Certified correlations of the spin-(1, ½, ½) Heisenberg chain with pendant triangles

Each cell n ∈ ℤ has spins aₙ, bₙ and cₙ of lengths 1, ½ and ½ (ħ = 1), and

H = Σₙ [−aₙ·aₙ₊₁ + aₙ·bₙ + aₙ·cₙ + 2 bₙ·cₙ].

Bound the mean of O = bₙ·cₙ, averaged over n, in every ground state, and then other correlations.

Bounds, including those on probabilities, are rounded outwards (lower ones down, upper ones up). Widths and probabilities come from the printed bounds.

The spectrum of O runs from −0.75 to 0.25. A matrix-product state of bond dimension χ = 2 has energy at most U = −2.499999 per cell. A ground state of H is a trial state for H + tΣₙO, so if that operator's energy is at least L(t), then t⟨O⟩ ≥ L(t) − U.

For t = −0.25, that operator is the sum of the translates of

K = −a₁·a₂ + a₁·b₁ + a₁·c₁ + 1.75 b₁·c₁.

For total spin 2, with a₁ + b₁ and a₁ + b₁ + c₁ of lengths (½, 1), (3/2, 1) or (3/2, 2), the matrix is [[−71/48, 5√2/12, √2/2], [5√2/12, −91/48, 1/2], [√2/2, 1/2, 31/16]]. The sectors of K begin at 0.4375 for total spin 0, −2.208 for 1, −2.3125 for 2 and 0.4375 for 3. So ⟨O⟩ ≤ (−2.3125 + 2.499999)/(−0.25) ≤ −0.749.

Averaged over translations, any state's density matrix on the consecutive sites a₁, b₁, c₁, a₂, b₂, c₂, a₃, b₃, c₃ (written a₁…c₃) has equal marginals on its first and last six spins. Minimizing the energy over all such matrices, at round values of t picked with hindsight from the optimization below, gives:

t | L(t) | ⟨O⟩
−1 | −2.29741 | ≤ −0.20258
−0.5 | −2.17241 | ≤ −0.65517
−0.2 | −2.350001 | ≤ −0.74999
2 | −4.00001 | ≥ −0.75001
5 | −6.25001 | ≥ −0.75001
10 | −10.00001 | ≥ −0.75001

With t optimized for each side (in places only coarsely), and shown rounded, the interval is as follows. Each row rests on separate certificates, which are not printed. At infinite t, H drops out, which leaves a bound on O alone, such as an end of its spectrum. Widths are fractions of the operator's spectral range.

best cluster tried of each length, by L(0) | L(0) | best t found (lower, upper) | ⟨O⟩ | width | time
a₁…a₂ | −2.500001 | ∞, −0.34 | −0.75 to −0.74999 | 0.0010% | 0.1 s
a₁…b₂ | −2.500001 | ∞, −0.35 | −0.75 to −0.74999 | 0.0010% | 0.07 s
a₁…c₂ | −2.500001 | ∞, −0.35 | −0.75 to −0.74999 | 0.0010% | 0.1 s
b₁…b₃ | −2.500001 | ∞, −0.35 | −0.75 to −0.74999 | 0.0010% | 0.1 s
b₁…c₃ | −2.500001 | ∞, −0.38 | −0.75 to −0.74999 | 0.0010% | 0.2 s
a₁…c₃ | −2.500001 | ∞, −0.44 | −0.75 to −0.74999 | 0.0010% | 0.5 s

Without any U, a₁…c₃ allows −0.75 to 0.25; with U = −1.74999 (χ = 1), −0.75 to 0.25.

The same method bounds other means. The last two columns, from the density matrix that gives L(0) and from the trial state, are uncertified.

operator | spectral range | proved on a₁…c₃ | width | at L(0) | trial state
aₙ·aₙ₊₁ | 3 | 0.99999 to 1 | 0.00033% | 1.00000 | 1.00000
aₙ·bₙ | 1.5 | −0.0012 to 0.0012 | 0.16% | 0.0000 | 0.0000
bₙ·cₙ | 1 | −0.75 to −0.74999 | 0.0010% | −0.75000 | −0.75000

These averages over n have consequences. The spins aₙ and bₙ add up to ½ with mean probability 33.2 to 33.5%. The spins bₙ and cₙ are entangled for at least some n, as −0.74999 < −0.25, the limit for separable states, and form a singlet with mean probability 99.9 to 100.0%. The sign of ⟨aₙ·bₙ⟩ stays open.